From D towards DQG, one inequality at a time: triplet CuC⁺, (10e, 7o)

The bond length is set to 1.82 Å. H is the Coulomb Hamiltonian of 10 electrons in the 7 natural orbitals of a ³B₂ CASSCF/cc-pVTZ solution, with 12 inner orbitals (7 a₁, 1 a₂, 2 b₁, 2 b₂) kept full. This finite model is defined by its integrals in double precision, and its lower bounds say nothing about the continuum.

Orbitals (C2v labels; main atomic weights):
1 (a₁): σ; Cu 3d 77%, C 2s 17%
2 (b₂): Cu 3dπ
3 (a₁): σ*; C 2s 74%, Cu 3d 19%
4 (b₁): Cu 3dπ
5 (a₁): C 2pσ
6 (b₂), 7 (b₁): C 2pπ

The determinant Φ with occupations |2222110⟩ and unpaired spins up lies at −1676.4085 hartree. E is H's lowest triplet eigenvalue, in millihartree (mEh) from there, and −E will be called the correlation energy. Starting from the D lower bound, how much does each short violated inequality of type Q or G buy?

Energy bounds are rounded outwards (lower ones down, upper ones up). The gaps and percentages that follow come from the printed numbers.

⟨H⟩ is linear in the one- and two-electron density matrices (the moments), so its minimum under conditions that every state obeys is a lower bound, here certified in interval arithmetic. The minimizing moments are called the optimum. With annihilators a, occupations n = a†a and their total N, ⟨B†B⟩ ≥ 0 for any linear combination B of monomials aa (D), a†a† (Q) or a†a (G). With S_z = S = 1, the sum rules are ⟨X(N↑ − 6)⟩ = ⟨X(N↓ − 4)⟩ = ⟨XS₊⟩ = 0 for X = 1 or a†a.

Full CI (54 ³B₂ functions) gives a state Ψ with the leading weights |2222110⟩ 0.980, |2220112⟩ 0.010, |2121121⟩ 0.0026, |2211211⟩ 0.0018, |2202112⟩ 0.0015, |1221211⟩ 0.0011 and occupations 1.998, 1.996, 1.994, 1.972, 1.004, 1.004, 0.033. Ψ proves E ≤ −28.956 and is numerically exact, so a lower bound's gap to that is its own slack. D gives E ≥ −11312.5, a gap of 38968% of the correlation energy, and DQG gives E ≥ −29.564 (2.1%, in 0.3 s). Each step below finds a few monomials that expose a violation in the last optimum, imposes the condition on all their combinations (a small block of its matrix), and minimizes again. Progress is given as a share of the way from D to DQG. Moments are uncertified, and those of the D optimum include the occupations 0.585, 0.000, 2.866, 4.245, 1.550, 0.000, 0.755.

Step 1. The optimum violates G on orbitals 3 [σ*] and 4 [Cu 3dπ]. For B = a†₄↑a₃↑, B†B = n₃↑(1−n₄↑) = n₃↑ − n₃↑n₄↑ has the mean 0.014 in Ψ, but −5.532 in that optimum. Then E ≥ −10895.4, up by 417.1, and 3.7% of the way.

Step 2. The optimum violates G on orbitals 1 [σ] and 3 [σ*]. For B = a†₃↑a₁↑, B†B = n₁↑(1−n₃↑) = n₁↑ − n₁↑n₃↑ has the mean 0.002 in Ψ, but −4.780 in that optimum. Then E ≥ −10698.6, up by 196.8, and 5.4% of the way.

Step 3. The optimum violates G on orbitals 3 [σ*] and 4 [Cu 3dπ]. For B = a†₄↓a₃↑, B†B = n₃↑(1−n₄↓) = n₃↑ − n₃↑n₄↓ has the mean 0.014 in Ψ, but −3.769 in that optimum. Then E ≥ −10471.1, up by 227.5, and 7.5% of the way.

Step 4. The optimum violates G on orbitals 2 [Cu 3dπ] and 3 [σ*]. For B = a†₃↑a₂↑, B†B = n₂↑(1−n₃↑) = n₂↑ − n₂↑n₃↑ has the mean 0.002 in Ψ, but −3.075 in that optimum. Then E ≥ −10326.5, up by 144.6, and 8.7% of the way.

Step 5. The optimum violates G on orbitals 4 [Cu 3dπ] and 5 [C 2pσ]. For B = a†₅↑a₄↓, B†B = n₄↓(1−n₅↑) = n₄↓ − n₄↓n₅↑ has the rounded mean 0.000 in Ψ, but −4.951 in that optimum. Then E ≥ −10222.8, up by 103.7, and 9.7% of the way.

Step 6. The optimum violates G on orbitals 4 [Cu 3dπ] and 6 [C 2pπ]. For B = a†₆↑a₄↑, B†B = n₄↑(1−n₆↑) = n₄↑ − n₄↑n₆↑ has the rounded mean 0.000 in Ψ, but −5.677 in that optimum. Then E ≥ −10177.8, up by 45.0, and 10% of the way.

Step 7. The optimum violates G on orbitals 4 [Cu 3dπ] and 6 [C 2pπ]. For B = a†₆↑a₄↓, B†B = n₄↓(1−n₆↑) = n₄↓ − n₄↓n₆↑ has the rounded mean 0.000 in Ψ, but −2.688 in that optimum. Then E ≥ −10088.1, up by 89.7, and 11% of the way.

Step 8. The optimum violates G on orbitals 1 [σ] and 5 [C 2pσ]. For B = a†₅↑a₁↓, B†B = n₁↓(1−n₅↑) = n₁↓ − n₁↓n₅↑ has the rounded mean 0.000 in Ψ, but −3.587 in that optimum. Then E ≥ −9973.5, up by 114.6, and 12% of the way.

Step 9. The optimum violates G on orbitals 2 [Cu 3dπ] and 5 [C 2pσ]. For B = a†₅↑a₂↓, B†B = n₂↓(1−n₅↑) = n₂↓ − n₂↓n₅↑ has the mean 0.001 in Ψ, but −3.896 in that optimum. Then E ≥ −9924.4, up by 49.1, and 12% of the way.

Step 10. The optimum violates G on orbitals 1 [σ] and 6 [C 2pπ]. For B = a†₁↑a₆↑, B†B = (1−n₁↑)n₆↑ = n₆↑ − n₁↑n₆↑ has the rounded mean 0.000 in Ψ, but −1.975 in that optimum. Then E ≥ −9854.9, up by 69.5, and 13% of the way.

Some later steps, taken in the same way:
step | type | the block's lowest eigenvalue | E ≥ | of the way | gap over −E
15 | G | −1.8 | −9529.0 | 16% | 32809%
20 | G | −1.9 | −9071.8 | 20% | 31230%
30 | G | −1.2 | −8082.3 | 29% | 27812%
40 | G | −0.86 | −7182.2 | 37% | 24704%

At step 10, withdrawing the block of step 1, 2, 3, 4, 5, 6, 7, 8, 9 or 10 would cost 1103.5, 715.7, 156.3, 492.6, 459.8, 56.9, 182.9, 230.3, 111.6 or 69.5 mEh. After step 40, the whole matrices still have an eigenvalue of −1.3 in Q and −6.4 in G.